Barta's bound for the XXZ model on a triangulated polyhedron with 10 vertices

For 10 spins 1/2, H = Σ (−SᵢˣSⱼˣ − SᵢʸSⱼʸ + 2 SᵢᶻSⱼᶻ) over 24 bonds: the path 1–2–…–10, 1–3, 1–7, 1–8, 2–6, 2–7, 3–6, 3–8, 4–6, 4–8, 4–10, 5–9, 5–10, 6–9, 7–9, 8–10. Bound the lowest energy E with total Sᶻ = 0, and the step from E to the lowest energy with Sᶻ = 1.

Bounds are rounded outwards (lower ones down, upper ones up) unless marked “about”, and the stars' minima are rounded down. Errors and the step's range come from the printed bounds.

Every exchange element is −1/2, though the graph has odd loops, so E ≥ min Hψ/ψ for any ψ > 0 on the 252 configurations with 5 spins down. If a counts antiparallel bonds, ψ = 1 has Hψ/ψ = 12 − 1.5a. As a is at most 16 and averages 24×2×5×5/(10×9) = 40/3, −12 ≤ E ≤ −8.000.

Take ψ = tᵃ with t = 1.26. Exchanging an antiparallel bond's spins adds −½t^(the change in a) to the diagonal energy. The worst configuration at each a:
a | configurations | down spins of the worst | Hψ/ψ
16 | 28 | {2,4,5,7,8} | −4 − ½(2 + 8t⁻¹ + 6t⁻²) ≥ −10.065
15 | 56 | {1,2,4,5,8} | −3 − ½(4t + 2 + 4t⁻¹ + 3t⁻² + 2t⁻³) ≥ −9.553
14 | 40 | {1,4,5,6,7} | −2 − ½(t² + 6t + 4 + 2t⁻¹ + t⁻²) ≥ −9.683
13 | 40 | {3,4,6,7,8} | −1 − ½(2t³ + 2t² + 4t + 3 + 2t⁻¹) ≥ −9.402
12 | 48 | {1,3,4,5,6} | −½(6t³ + t² + 2t + 2 + t⁻²) ≥ −9.370
11 | 24 | {1,2,3,5,6} | 1 − ½(t⁵ + t⁴ + 2t³ + 2t² + 4t + t⁻¹) ≥ −8.353
10 | 12 | {2…6} | 2 − ½(4t⁵ + 4t³ + 2t²) ≥ −9.940
8 | 4 | {1,2,3,6,7} | 4 − ½(4t⁴ + 4t³) ≥ −5.042
So E ≥ −10.065. Raising t worsens the row a = 10, and lowering it a = 16. Numerically, those values of a hold 0.50% and 32% of the true state's weight.

For comparison, a star of d bonds with Sᶻ = m has its lowest level at −Δ/4 − ½√((d+1)²/4 + (Δ² − 1)m²) if |m| ≤ (d − 1)/2, where Δ = 2 is the zz coupling. Its polarized states, at Δd/4, lie higher. H is half the sum of the stars of 4, 5 and 6 bonds around every site, with the minima −0.5 − ½√(2.5² + 3×1.5²), −0.5 − ½√(3² + 3×2²) and −0.5 − ½√(3.5² + 3×2.5²), so E ≥ ½(−4×2.303 − 4×2.792 − 2×3.284) = −13.474.

The eigenvector certifies −9.28187 ≤ E ≤ −9.28186. Barta's and Rayleigh's bounds, each optimized, with parameters counted after symmetry and errors relative to that upper end:
  tᵃ (1 parameter): −10.049 (8.3%) and −9.245 (0.40%)
  a factor per bond (5 parameters): −9.646 (3.9%) and −9.269 (0.14%)
  + pairs at distance 2 (9 parameters): −9.486 (2.2%) and −9.2782 (0.039%)
  + all pairs (9 parameters): −9.486 (2.2%) and −9.2782 (0.039%)
Rayleigh's best t is about 1.327, and at its unrounded value Barta's bound is about −12.7.

With 4 spins down, such functions give [−8.862, −8.523]. So by them alone the step lies between −8.862 + 9.2782 = 0.4162 and −8.523 + 9.486 = 0.963. That sector's eigenvector certifies [−8.53454, −8.53453], and the two eigenvectors narrow the difference to [0.74732, 0.74734].